Testing a bound from the variance for a sextic single well

(a) A particle on the line has H = −d²/dx² + V with V = 2x⁶ + x³/10 − 2x (ħ²/2m = 1). E₀ is its lowest energy. The state ψ = φ = e^(−3x²/2) has mean energy η and variance σ². Let C = η − σ. Prove or refute the claim E₀ ≥ C.
(b) A particle on the line has H = −d²/dx² + V with V = 2x⁶ + x³/10 − 4x (ħ²/2m = 1). Let C = η − σ²/6, which is Temple's formula with the gap above φ in the harmonic problem whose lowest state is φ. The rest is as in (a).

Bounds are rounded outwards (lower ones down, upper ones up), energy variances are rounded up, and in the proof C is rounded towards E₀. Percentages come from the rounded numbers as printed.

(a) For ψ = φ = e^(−3x²/2), (H − 2)ψ = (2x⁶ + x³/10 − 9x² − 2x + 1)φ. Averaging over the normalized φ², x is Gaussian with mean 0 and variance 1/6, so ⟨x⟩ = 0, ⟨x²⟩ = 1/6, ⟨x³⟩ = 0, ⟨x⁴⟩ = 1/12, ⟨x⁵⟩ = 0, ⟨x⁶⟩ = 5/72, ⟨x⁷⟩ = 0, ⟨x⁸⟩ = 35/432, ⟨x⁹⟩ = 0 and ⟨x¹²⟩ = 385/1728. Then
  (ψ, (H − 2)ψ) = ⟨2x⁶ + x³/10 − 9x² − 2x + 1⟩ = 5/36 − 3/2 + 1 = −13/36
  ‖(H − 2)ψ‖² = ⟨4x¹² + 2x⁹/5 − 36x⁸ − 8x⁷ + 401x⁶/100 − 9x⁵/5 + 403x⁴/5 + 181x³/5 − 14x² − 4x + 1⟩ = 385/432 − 35/12 + 401/1440 + 403/60 − 7/3 + 1 = 15709/4320
so η = 2 − 13/36 = 59/36 and σ² = 15709/4320 − (13/36)² < 3.51. Exactly, σ² = 45437/12960, so C = 59/36 − √(45437/12960) < −0.23. Some point of the spectrum lies within σ of η, but it need not be the lowest.

For real W(x), integrating ‖ψ′ + Wψ‖² by parts gives H = A†A + U, with A = d/dx + W and U = V + W′ − W². As A†A ≥ 0, E₀ ≥ inf U, and a number lies under U if the difference can be written with no negative term. With W = bx³ + ax, U = (2 − b²)x⁶ − 2abx⁴ + x³/10 + (3b − a²)x² − 2x + a, and inf U is largest near a = 0.813 and b = 1.20. For W = x³ + 2x/3,
  W′ = 3x² + 2/3 and W² = x⁶ + 4x⁴/3 + 4x²/9
  U = x⁶ − 4x⁴/3 + x³/10 + 23x²/9 − 2x + 2/3
  U − 1/6 = x⁶ − 4x⁴/3 + x³/10 + 23x²/9 − 2x + 1/2 = 2(x − 1/2)² + x²(x² − 7/10)² + (1/15)x²(x + 3/4)² + 101x²/3600 ≥ 0
so E₀ ≥ 1/6 > 0.16. That exceeds C, so the claim is true here.

Upper bound. The mean energy of any trial state is at least E₀. Take ψ = φ = e^(−4(x − 1/4)²/3), so that ψ′/φ = 2/3 − 8x/3. Averaging over the normalized φ², x is Gaussian with mean 1/4 and variance 3/16, so ⟨x⟩ = 1/4, ⟨x²⟩ = 1/4, ⟨x³⟩ = 5/32 and ⟨x⁶⟩ = 107/512. Then
  kinetic = ⟨64x²/9 − 32x/9 + 4/9⟩ = 16/9 − 8/9 + 4/9 = 4/3
  potential = ⟨2x⁶ + x³/10 − 2x⟩ = 107/256 + 1/64 − 1/2 = −17/256
and E₀ ≤ 4/3 − 17/256 = 973/768 < 1.27.

So 0.16 ≤ E₀ ≤ 1.27, a gap of 49% of the zero-point energy (2.25). Numerically (uncertified) E₀ ≈ 1.114. On the same scale the lower bound misses it by 42%, and the upper by 6.9%. C ≈ −0.234 lies below the numerical E₀ by 60% of that scale. The next level is near 5.19, against η ≈ 1.64.

(b) For ψ = φ = e^(−3x²/2), (H − 2)ψ = (2x⁶ + x³/10 − 9x² − 4x + 1)φ. Averaging over the normalized φ², x is Gaussian with mean 0 and variance 1/6, so ⟨x⟩ = 0, ⟨x²⟩ = 1/6, ⟨x³⟩ = 0, ⟨x⁴⟩ = 1/12, ⟨x⁵⟩ = 0, ⟨x⁶⟩ = 5/72, ⟨x⁷⟩ = 0, ⟨x⁸⟩ = 35/432, ⟨x⁹⟩ = 0 and ⟨x¹²⟩ = 385/1728. Then
  (ψ, (H − 2)ψ) = ⟨2x⁶ + x³/10 − 9x² − 4x + 1⟩ = 5/36 − 3/2 + 1 = −13/36
  ‖(H − 2)ψ‖² = ⟨4x¹² + 2x⁹/5 − 36x⁸ − 16x⁷ + 401x⁶/100 − 9x⁵/5 + 401x⁴/5 + 361x³/5 − 2x² − 8x + 1⟩ = 385/432 − 35/12 + 401/1440 + 401/60 − 1/3 + 1 = 4841/864
so η = 2 − 13/36 = 59/36 and σ² = 4841/864 − (13/36)² < 5.48. Exactly, σ² = 14185/2592, so C = 59/36 − (14185/2592)/6 = 11303/15552 > 0.726. Temple's inequality would need a proof that the rest of the spectrum lies above 59/36 + 6 = 275/36.

Take ψ = φ = e^(−3(x − 1/2)²/2), so that ψ′/φ = 3/2 − 3x. Averaging over the normalized φ², x is Gaussian with mean 1/2 and variance 1/6, so ⟨x⟩ = 1/2, ⟨x²⟩ = 5/12, ⟨x³⟩ = 3/8 and ⟨x⁶⟩ = 319/576. Then
  kinetic = ⟨9x² − 9x + 9/4⟩ = 15/4 − 9/2 + 9/4 = 3/2
  potential = ⟨2x⁶ + x³/10 − 4x⟩ = 319/288 + 3/80 − 2 = −1231/1440
and E₀ ≤ 3/2 − 1231/1440 = 929/1440 < 0.646. That is less than C, so the claim is false.

A valid lower bound. With W = bx² + a, U = 2x⁶ − b²x⁴ + x³/10 − 2abx² + (2b − 4)x − a², and inf U is largest near a = −0.460 and b = 1.91. For W = 7x²/4 − 1/2,
  W′ = 7x/2 and W² = 49x⁴/16 − 7x²/4 + 1/4
  U = 2x⁶ − 49x⁴/16 + x³/10 + 7x²/4 − x/2 − 1/4
  U + 2/5 = (5/12)(x − 3/5)² + 2x²(x² − 4/5)² + (11/80)x²(x + 4/11)² + 29x²/825 ≥ 0
so E₀ ≥ −2/5 = −0.4.

So −0.400 ≤ E₀ ≤ 0.646, a gap of 34% of the zero-point energy (3.04). Numerically (uncertified) E₀ ≈ 0.4118. On the same scale the lower bound misses it by 27%, and the upper by 7.7%. C ≈ 0.7268 lies above the numerical E₀ by 10% of that scale. The next level is near 5.19, against η ≈ 1.64.